A spin-4 Bose gas with collision energies 0, 0, 6, 5, 5: bounds for all particle numbers

N bosons of spin f = 4 share one spatial mode, so each has 9 states. With n_F the number of pairs of total spin F = 0, 2, 4, 6, 8,
H = 6 n₄ + 5 n₆ + 5 n₈.
Bound the ground-state energy E_N for every N, and the energy per pair e = lim 2E_N/N².

Bounds are rounded outwards (lower ones down, upper ones up), and the certificate's constant and x_F terms down. Gaps and percentages come from the printed numbers.

The energy per pair is linear in the fractions x_F of pairs with each F, and any condensate bounds it from above. In one Zeeman state the x_F are squared Clebsch–Gordan coefficients, and the energies are about 5 for |4⟩, 5 for |3⟩, 5.315 for |2⟩, 4.098 for |1⟩ and 3.885 for |0⟩. The lowest has x = (1/9, 100/693, 162/1001, 20/99, 490/1287). Among all superpositions of two Zeeman states, the following have the two lowest interior minima. The state √p |4⟩ + √(1 − p) |−4⟩ has 5 p² + 5 (1 − p)² + (98/39) p(1 − p), which is 122/39 ≤ 3.129 at p = 1/2. The state √p |1⟩ + √(1 − p) |−1⟩ has at most 4.0976 p² + 4.0976 (1 − p)² + 5.8545 p(1 − p), which is at most 3.513 at p = 1/2. A search over all 9 amplitudes finds nothing below the best of these, so e ≤ 3.129, with x ≈ (0.111, 0.283, 0.098, 0.008, 0.500).

For k = 1, …, 8, the rank-k multipole's square, N + 2 Σ R_k(F) n_F with the 6j symbol R_k(F) = 9{4 4 F; 4 4 k}, isn't negative. So G_k = Σ R_k(F) x_F ≥ −1/(N − 1), which tends to 0. Minimizing over the x_F under such conditions bounds e from below. Start from e ≥ 0 at x₀ = 1, and each time impose the violated one that gains most. Only the closest runners-up are named, and bounds come from the unrounded minima.
1. G₁ = (−20 x₀ − 17 x₂ − 10 x₄ + x₆ + 16 x₈)/20 is −1 there. Imposing G₁ ≥ 0 gives e ≥ 2.575, at x₂ = 16/33 and x₈ = 17/33. In its place, G₃ (which was −1.0) would give 1.883, G₅ (which was −1.0) would give no gain and G₇ (which was −1.0) would give no gain.
2. G₆ = (2860 x₀ − 1469 x₂ + 1030 x₄ + 601 x₆ + 16 x₈)/2860 is −16/65 there. Imposing G₆ ≥ 0 gives e ≥ 2.647, at x₀ ≈ 0.158, x₂ ≈ 0.313 and x₈ ≈ 0.529. In its place, G₄ (which was −0.022) would give 2.584.
3. G₃ = (−770 x₀ − 167 x₂ + 365 x₄ − 119 x₆ + 196 x₈)/770 is −0.091 there. Imposing G₃ ≥ 0 gives e ≥ 3.096, at x₀ = 1/9, x₂ = 200/693, x₄ = 2/21 and x₈ = 50/99. In its place, G₇ (which was −0.078) would give 3.096.
All 8 now hold. As Σ x_F = 1,
6 x₄ + 5 x₆ + 5 x₈ ≥ 3.0958 + 0.786 G₁ + 2.64 G₆ + 4.95 G₃ + 2.0751 x₆,
so for every N, 3.0958 N(N − 1) − 8.376 N ≤ 2E_N ≤ (122/39) N(N − 1). This certificate is rounded. The unrounded one, which isn't printed, proves the stronger 3.096.

Unrounded, the best condensate has G₁ = 0, G₂ ≈ 0.51, G₃ = 0, G₄ ≈ 0.098, G₅ = 0, G₆ ≈ 0.0056, G₇ = 0, G₈ ≈ 0.26. With its energy rounded up to 3.129, the excess of 0.0332 over 3.0958 comes from the certificate's terms (multiplier times value in the unrounded state), led by 2.0751·0.00808 for x₆ (51%) and 2.64·0.00559 for G₆ (44%). The other 5% is rounding.

Any q of the bosons have at least the q-particle ground energy, so that energy per pair also bounds e. It can be taken for the plain H, or after subtracting the best multiples of the G_k.
q | levels | e ≥, plain | e ≥, with G_k | gap | time
2 | 5 | 0.000 | 3.096 | 2.3% | <1 ms
3 | 13 | 1.725 | 3.097 | 2.3% | 0.1 s
4 | 33 | 1.725 | 3.100 | 2.1% | 0.3 s
6 | 151 | 2.301 | 3.104 | 1.8% | 0.6 s
8 | 526 | 2.534 | 3.106 | 1.6% | 1 s
Gaps are shares of 68/15 − 3.129, the gain over the mean pair energy. So 3.106 ≤ e ≤ 3.129, with the lower bound from the row q = 8, whose own certificate isn't printed. With the energy capped at that upper bound, the linear program proves that the optimal condensate has 0.106 ≤ x₀ and a spin per boson, √(20 G₁), of at most 0.53.

At finite N, the bounds on E_N are:
N | ≥ (same certificate) | ≥ (linear program at this N) | ≤ (diagonalization) | ≤ (condensate)
6 | 21.3 | 30.0 | 34.6 | 47.0
8 | 53.1 | 61.2 | 71.0 | 87.6
9 | 73.7 | 80.7 | 96.0 | 112.7
12 | 154.0 | 155.3 | 181.6 | 206.5
16 | 304.4 | 304.6 | 342.1 | 375.4